Blume–Capel model on the hcp lattice, with J₁, J₁′, J₂, J₃, h and D

The infinite hcp lattice consists of the integer points (x, y, z) with x − y ≡ 0 mod 3 for even z and x − y ≡ 1 mod 3 for odd z, with metric R² = x² + xy + y² + 2z². Each site has a spin S = 0 or ±1, and H = Σ J SᵢSⱼ + Σ D Sᵢ² − Σ h Sᵢ, counting each pair once, with couplings labelled by symmetry class.

class | R² | example | pairs per site
1 | 3 | (0,0,0) to (1,1,0), Δz = 0 | 3
1′ | 3 | (0,0,0) to (1,0,1), Δz = ±1 | 3
2 | 6 | (0,0,0) to (0,2,1) | 3
3 | 8 | (0,0,0) to (0,0,2) | 1

Bound the ground-state energy per site, E₀, for (J₁, J₁′, J₂, J₃, h, D) = (6, 1, 1, 3, 13, 9), (5, −2, 3, 1, 17, 13) and (8, 6, 2, 2, 4, 7).

With spatial averages M = ⟨S⟩, Q = ⟨S²⟩ and C = ⟨SᵢSⱼ⟩, the energy per site is E = 3J₁C₁ + 3J₁′C₁′ + 3J₂C₂ + J₃C₃ − hM + DQ. An inequality that holds in every state of a small cluster can be averaged over all the cluster's symmetry images. That makes it a linear constraint on these moments in any configuration, periodic or not. Below, a, b, c, … are the values on a cluster's sites, in order, and brackets give the classes of their pairs. Each step adds a constraint that the last optimum violates, and minimizes E again. The steps were picked from a wider search, with the final certificate known.

For (6, 1, 1, 3, 13, 9), E = −13M + 9Q + 18C₁ + 3C₁′ + 3C₂ + 3C₃. Term by term, E ≥ −40 at the moments (M, Q, C₁, C₁′, C₂, C₃) = (1, 0, −1, −1, −1, −1).
On the site a (0,0,0), the integer N = a has ⟨N⟩ = M and ⟨N²⟩ = Q, so N(N−1) ≥ 0 gives L₁ = −M + Q ≥ 0. It was −1 at the last optimum; now linear programming gives E ≥ −31 at (1, 1, −1, −1, −1, −1).
On (0,0,0), (1,1,0) [in class 1], (a+b)(a+b−1) ≥ 0 gives L₂ = −M + Q + C₁ ≥ 0. It was −1; now E ≥ −18 at (0, 1, −1, −1, −1, −1).
On the equilateral triangle a (0,0,0), b (1,1,0), c (−1,2,0) [all pairs in class 1], (a+b+c)(a+b+c−1) ≥ 0 gives L₃ = −M + Q + 2C₁ ≥ 0. It was −1; now E ≥ −13 at (1, 1, 0, −1, −1, −1).
On (0,0,0), (0,0,2) [in class 3], (a+b)(a+b−1) ≥ 0 gives L₄ = −M + Q + C₃ ≥ 0. It was −1; now E ≥ −10 at (1, 1, 0, −1, −1, 0).
On (0,0,0), (0,2,1) [in class 2], (a+b)(a+b−1) ≥ 0 gives L₅ = −M + Q + C₂ ≥ 0. It was −1; now E ≥ −9 at (0, 1, −1/2, −1, −1, −1).
On the sites of L₃, ab + ac + bc ≥ −1 in all 3³ states, so L₆ = 1 + 3C₁ ≥ 0. It was −1/2; now E ≥ −25/3 at (1/3, 1, −1/3, −1, −2/3, −2/3).
On a (1,0,−1), b (1,−2,0), c (2,−1,0), d (0,0,0), e (3,0,0), f (1,1,0), g (−1,2,0), k (1,0,1), add these lines, whose means follow the arrows:
  −(b + c + d + e + f + g) − 2(a + k) → −10M
  2(a² + k²) + b² + c² + d² + e² + f² + g² → 10Q
  2(bc + bd + cd + ce + cf + df + dg + ef + fg) → 18C₁
  2(ac + ad + af + ck + dk + fk) → 12C₁′
  2(ab + ae + ag + bk + ek + gk) → 12C₂
  4ak → 4C₃
Over 3⁸ states the least sum is −2, so L₇ = 1 − 5M + 5Q + 9C₁ + 6C₁′ + 6C₂ + 2C₃ ≥ 0. It was −10; now E ≥ −9/2 at (1, 1, 0, −1, 5/6, 0).
On a (0,0,0), b (1,1,0), c (−1,2,0), d (1,0,1), e (−1,1,1), f (0,2,1), g (0,0,2), k (1,1,2), l (−1,2,2), add:
  −6(a + b + c + g + k + l) − 7(d + e + f) → −57M
  3(d² + e² + f²) + 2(a² + b² + c² + g² + k² + l²) → 21Q
  6(de + df + ef) + 4(ab + ac + bc + gk + gl + kl) → 42C₁
  4(ad + ae + bd + bf + ce + cf + dg + dk + eg + el + fk + fl) → 48C₁′
  4(af + be + cd + dl + ek + fg) → 24C₂
  4(ag + bk + cl) → 12C₃
Over 3⁹ states the least sum is −12, so L₈ = 4 − 19M + 7Q + 14C₁ + 16C₁′ + 8C₂ + 4C₃ ≥ 0. It was −52/3; now E ≥ −107/30 at (7/15, 1, −4/15, 1/2, −8/15, −8/15).
On a (1,0,−1), b (2,−1,0), c (0,0,0), d (1,1,0), e (1,0,1), f (2,−1,2), g (0,0,2), k (1,1,2), l (1,0,3), add:
  −(b + c + d + f + g + k) → −6M
  b² + c² + d² + e² + f² + g² + k² → 7Q
  2(bc + bd + cd + fg + fk + gk) → 12C₁
  −(ab + ac + ad + be + ce + de + ef + eg + ek + fl + gl + kl) → −12C₁′
  ae + bf + cg + dk + el → 5C₃
Over 3⁹ states the least sum is −3, so L₉ = 3 − 6M + 7Q + 12C₁ − 12C₁′ + 5C₃ ≥ 0. It was −14/3; now E ≥ −130/51 at (7/51, 41/51, −1/3, 2/51, −2/51, −2/3).
The certificate is E + 130/51 = (149/34)L₃ + (6/17)L₄ + (41/102)L₆ + (1/34)L₇ + (6/17)L₈ + (4/17)L₉, in which no term is negative. From above, a search of periodic cells suggests S = 0 where 4x + 3z ≡ 0, 1 mod 12; S = −1 for 2, 4, 9, 11; otherwise S = +1 (12-site cell). Per cell SᵢSⱼ sums to −12 over 36, 1 over 36, 1 over 36 and −8 over 12 pairs, and the moments are (1/6, 5/6, −1/3, 1/36, 1/36, −2/3), so −130/51 ≤ E₀ ≤ −5/2. The gap, (1/34)·(1/3) + (4/17)·(1/6) = 5/102, comes from L₇ = 1/3 and L₉ = 1/6. The search did not close it.
Relative to the ordering energy (a uniformly random configuration’s energy minus this one’s), 6 + 5/2 = 17/2, the gap went 441%, 335%, 182%, 124%, 88%, 76%, 69%, 24%, 13%, 0.58%, and dropping one constraint widens it to 18% (L₃), 2.0% (L₄), 2.9% (L₆), 2.0% (L₇), 24% (L₈) or 13% (L₉). The simpler choice of S = −1 where y + z ≡ 0 mod 3; otherwise S = +1 (6-site cell) has moments (1/3, 1, −1/3, 1/9, 1/9, −1/3), so the certificate's nonzero terms are L₄ = 1/3, L₇ = 2, L₈ = 4/3 and L₉ = 1, and it lies (6/17)·(1/3) + (1/34)·2 + (6/17)·(4/3) + (4/17)·1 = 15/17 above the lower bound.

For (5, −2, 3, 1, 17, 13), E = −17M + 13Q + 15C₁ − 6C₁′ + 9C₂ + C₃. With L₁ to L₉, E ≥ −15/2 at (1, 1, 0, 3/4, 0, 1).
On the regular tetrahedron a (2,−1,0), b (0,0,0), c (1,1,0), d (1,0,1) [ab, ac, bc in class 1; ad, bd, cd in 1′], N = a+b+c−d has ⟨N⟩ = 2M and ⟨N²⟩ = 4Q + 6C₁ − 6C₁′, so N(N−1) ≥ 0 gives L₁₀ = −M + 2Q + 3C₁ − 3C₁′ ≥ 0. It was −5/4; now E ≥ −16/3 at (1, 1, 0, 1/3, 0, 2/3).
On (0,0,0), (0,2,1), (0,0,2) [ab, bc in 2; ac in 3], −a − 2b − c + 2b² + 2ab + ac + 2bc ≥ −1 in all 3³ states, so L₁₁ = 1 − 4M + 2Q + 4C₂ + C₃ ≥ 0. It was −1/3; now E ≥ −5 at (1, 1, 0, 1/3, 0, 1).
On a (2,−1,0), b (0,0,0), c (−2,1,0), d (1,1,0), e (−1,2,0), f (0,3,0), g (1,0,1), k (−1,1,1), l (0,2,1), add:
  −(a + c + f) − 2(g + k + l) − 4(b + d + e) → −21M
  2(b² + d² + e² + g² + k² + l²) + a² + c² + f² → 15Q
  3(bd + be + de) + 2(ab + ad + bc + ce + df + ef + gk + gl + kl) → 27C₁
  −2(ag + ck + fl) → −6C₁′
  2(bl + dk + eg) → 6C₂
Over 3⁹ states the least sum is −3, so L₁₂ = 1 − 7M + 5Q + 9C₁ − 2C₁′ + 2C₂ ≥ 0. It was −5/3; now E ≥ −20/7 at (1, 1, 5/21, 4/7, 0, 1).
On the sites of L₅, −a − b + ab ≥ −1 in all 3² states, so L₁₃ = 1 − 2M + C₂ ≥ 0. It was −1; now E ≥ −18/7 at (1/2, 1/2, 1/21, 3/14, 0, 0).
On the sites of L₁₁, −3a − 5b − 3c + a² + 3b² + c² + 4ab + 2ac + 4bc ≥ −2 in all 3³ states, so L₁₄ = 2 − 11M + 5Q + 8C₂ + 2C₃ ≥ 0. It was −1; now E ≥ −5/2 at (1/4, 3/4, −1/6, 1/4, −1/2, 1/2).
The certificate is E + 5/2 = (31/14)L₅ + (8/7)L₁₀ + (6/7)L₁₁ + (9/7)L₁₂ + (3/14)L₁₃ + (1/14)L₁₄. Take S = −1 at (0,0,0), (1,0,3); S = 0 at (1,0,1), (0,0,2); otherwise S = +1, with periods (1,1,2), (1,1,−2), (−2,4,0) (8-site cell). Per cell SᵢSⱼ sums to −4 over 24, 6 over 24, −12 over 24 and 4 over 8 pairs, which matches the optimum, so E₀ = −5/2.
Relative to the ordering energy, 26/3 + 5/2 = 67/6, the gap went 45%, 25%, 22%, 3.2%, 0.64%, 0, and dropping one constraint reopens it to 9.0% (L₅), 17% (L₁₀), 2.6% (L₁₁), 7.0% (L₁₂), 0.64% (L₁₃) or 0.64% (L₁₄). As Q = 3/4 + (3/4)L₅ − (1/2)L₁₁ − (3/4)L₁₃ + (1/4)L₁₄, any configuration within ε of E₀ has 3/4 − (7/2)ε ≤ Q ≤ 3/4 + (7/2)ε.

For (8, 6, 2, 2, 4, 7), E = −4M + 7Q + 24C₁ + 18C₁′ + 6C₂ + 2C₃. With L₁ to L₁₄, E ≥ −19 at (−1, 0, −1/3, −1, 1/6, 1).
On the triangular bipyramid a (1,0,−1), b (2,−1,0), c (0,0,0), d (1,1,0), e (1,0,1) [bc, bd, cd in 1; ab, ac, ad, be, ce, de in 1′; ae in 3], N = a+b+c+d+e has ⟨N⟩ = 5M and ⟨N²⟩ = 5Q + 6C₁ + 12C₁′ + 2C₃, so N(N−1) ≥ 0 gives L₁₅ = −5M + 5Q + 6C₁ + 12C₁′ + 2C₃ ≥ 0. It was −7; now E ≥ −15 at (−1, 1, −1/3, −5/6, −5/6, 1).
On the sites of L₅, (a+b)(a+b+1) ≥ 0 gives L₁₆ = M + Q + C₂ ≥ 0. It was −5/6; now E ≥ −195/17 at (−7/17, 1, −1/3, −10/17, −10/17, 1).
On the regular octahedron a (0,0,0), b (1,1,0), c (−1,2,0), d (1,0,1), e (−1,1,1), f (0,2,1) [ab, ac, bc, de, df, ef in 1; ad, ae, bd, bf, ce, cf in 1′; af, be, cd in 2], N = a+b+c+d+e+f has ⟨N⟩ = 6M and ⟨N²⟩ = 6Q + 12C₁ + 12C₁′ + 6C₂, so N(N−1) ≥ 0 gives L₁₇ = −M + Q + 2C₁ + 2C₁′ + C₂ ≥ 0. It was −52/51; now E ≥ −9 at (−1, 1, −1/3, −2/3, 0, 0).
On the sites of L₈, add:
  −(a + b + c + g + k + l) − 2(d + e + f) → −12M
  4(d² + e² + f²) + a² + b² + c² + g² + k² + l² → 18Q
  8(de + df + ef) + 3(ab + ac + bc + gk + gl + kl) → 42C₁
  4(ad + ae + bd + bf + ce + cf + dg + dk + eg + el + fk + fl) → 48C₁′
  4(af + be + cd + dl + ek + fg) → 24C₂
  2(ag + bk + cl) → 6C₃
Over 3⁹ states the least sum is −6, so L₁₈ = 1 − 2M + 3Q + 7C₁ + 8C₁′ + 4C₂ + C₃ ≥ 0. It was −5/3; now E ≥ −7 at (−1, 7/13, −1/3, −25/39, 6/13, 1).
On a (0,0,0), b (1,1,0), c (−1,2,0), d (0,−1,1), e (1,0,1), f (−1,1,1), g (2,1,1), k (0,2,1), l (0,0,2), m (1,1,2), o (−1,2,2), add:
  2(a² + b² + c² + e² + f² + k² + l² + m² + o²) → 18Q
  7(ef + ek) + 5fk + 4(ab + ac + bc + lm + lo + mo) + 2(de + df + eg + gk) → 51C₁
  4(ae + af + be + bk + cf + ck + el + em + fl + fo + km + ko) + 2(ad + bg + dl + gm) → 56C₁′
  4(ce + eo) + 2(ak + bf + fm + kl) → 16C₂
  2(al + bm + co) → 6C₃
Over 3¹¹ states the least sum is −9, so L₁₉ = 9 + 18Q + 51C₁ + 56C₁′ + 16C₂ + 6C₃ ≥ 0. It was −812/39; now E ≥ −14/3 at (0, 2/3, −1/3, 0, 0, −2/3).
The certificate is E + 14/3 = (2/13)L₄ + (449/156)L₆ + (3/13)L₁₅ + (20/13)L₁₇ + (15/26)L₁₈ + (7/52)L₁₉. Take S = −1 where 4x + 3z ≡ 0, 1, 2, 11 mod 12; S = +1 for 5, 6, 7, 8; otherwise S = 0 (12-site cell). Per cell SᵢSⱼ sums to −12 over 36, 0 over 36, 0 over 36 and −8 over 12 pairs, which matches the optimum, so E₀ = −14/3.
Relative to the ordering energy, 14/3 + 14/3 = 28/3, the gap went 154%, 111%, 73%, 46%, 25%, 0, and dropping one constraint reopens it to 11% (L₆), 1.8% (L₁₅), 5.1% (L₁₇), 0.79% (L₁₈) or 25% (L₁₉). Dropping just L₄ costs nothing. The simpler choice of S = −1 where 2x − z ≡ 0, 3, 5 mod 6; otherwise S = +1 (6-site cell) has moments (0, 1, −1/3, −1/9, −1/9, −1/3), so the certificate's nonzero terms are L₄ = 2/3 and L₁₅ = 1, and it lies (2/13)·(2/3) + (3/13)·1 = 1/3 above the lower bound.

The searches whose results were kept took 3 s.